One electron on the bare nuclei of C₃H₃NS (SMILES N#C/C=C\S)

The 8 nuclei of C₃H₃NS are fixed by this idealized Z-matrix, in bohr and degrees:
N1
C2 N1 2.2
C3 C2 2.7 N1 180
C4 C3 2.55 C2 125
S5 C4 3.25 C3 126 C2 0
H6 C3 2.05 C2 116 C4 180
H7 C4 2.05 C3 118 C2 180
H8 S5 2.55 C4 101 C3 0
One nonrelativistic electron in ℝ³ has H = −½Δ − Σ Zᵢ/rᵢ in atomic units. We enclose the deepest levels of this ion, C₃H₃NS⁴³⁺.

Bounds are rounded outwards (lower ones down, upper ones up). Percentages come from the printed numbers.

Near a nucleus Z, the other 7 attract by Φ + U₁ + U₂ + …, where the multipole Uₗ has the angular mean square (Mₗrˡ)²/(2l+1), so M₁ is the field. Its 1s level should be near e = −Z²/2 − Φ. Distances are shown rounded, but all sums use them unrounded.
S5: Φ = 7/7.40 + 6/6.02 + 6/5.18 + 6/3.25 + 1/7.02 + 1/4.54 + 1/2.55 ≈ 5.702, so e ≈ −133.702. The fields, 0.57 from C4, 0.22 from C3, 0.17 from C2, 0.15 from H8 and 3 more, combine to M₁ = 1.08; M₂ = 0.212 and M₃ = 0.067.

Cutting space into disjoint balls and their exterior, with Neumann conditions, lowers every level. For a nucleus alone in a ball of radius d, the slopes of hydrogen's regular s and p solutions at Zd give floors, in units of Z²: S (d = 1) has its first two levels above −0.501×256 and −0.126×256; N (d = 0.7) has no level under −0.508×49; C (d = 0.7) has no level under −0.522×36; H (d = 0.6) has no level under −2.557. In S5's ball the others attract by at most Σ Z/(distance − 1) ≈ 7/6.40 + 6/5.02 + 6/4.18 + 6/2.25 + 1/6.02 + 1/3.54 + 1/1.55, which rounds up to 7.5. The exterior's potential is harmonic, so it is lowest on some ball's surface. For each ball, here are that attraction, the floors under its first two levels, and the floor under the potential on its surface.
ball | others | first | second | surface
N1 | 9.4 | −34.3 | – | −19.4
C2 | 13.0 | −31.8 | – | −21.6
C3 | 12.8 | −31.6 | – | −21.4
C4 | 13.6 | −32.4 | – | −22.2
S5 | 7.5 | −135.8 | −39.8 | −23.5
H8 (the worst H) | 14.2 | −16.8 | – | −15.9
So at most one level lies under ρ = −39.8, set by S5's second level, and the ground energy is at least −135.8, against −968 for the united atom. The balls tried give no ρ a full hartree above the 1s levels of C and N, so those aren't enclosed.

With that count, Temple's lower bound lies about σ²/(−39.8 − e) under the energy of a trial function with variance σ². A plain 1s has σ² ≈ M₁²/Z² + 9M₂²/2Z⁴ + 45M₃²/Z⁶. The factor 1 + Σ Uₗ(1/(lZ²) + r/((l+1)Z)), over l ≤ L, cancels those multipoles and gains about 9M₁²/4Z⁴ + 15M₂²/2Z⁶ + 525M₃²/8Z⁸.
S5: σ² ≈ 1.08²/256 + 0.212²/14564 + 0.067²/372827 ≈ 0.0046, and with every remainder bounded it is at most 0.0046, costing 0.0046/93.9 = 4.9×10⁻⁵. Polarizing gains 4.0×10⁻⁵ + 2.0×10⁻⁸ + 6.9×10⁻¹¹, and leaves σ² ≤ 3.4×10⁻⁶, 2.5×10⁻⁸, 1.2×10⁻⁸ for L = 1, 2, 3.

Temple's and Ritz's bounds take 80 ms of interval arithmetic. The table has the level's enclosure without polarization, its widths before rounding as L grows, and the best enclosure.
level | near | L=0 | widths at L=1, 2, 3 | best | width/Φ
1 | S5 | [−133.701770, −133.701720] | 4×10⁻⁸, 3×10⁻¹⁰, 1×10⁻¹⁰ | [−133.701760446, −133.701760445] | 2×10⁻⁸%

To more digits S5's e is in [−133.7017207, −133.7017206], so level 1 lies between 3.97×10⁻⁵ and 3.99×10⁻⁵ below it. The balls' −135.8 was 1.6% too low.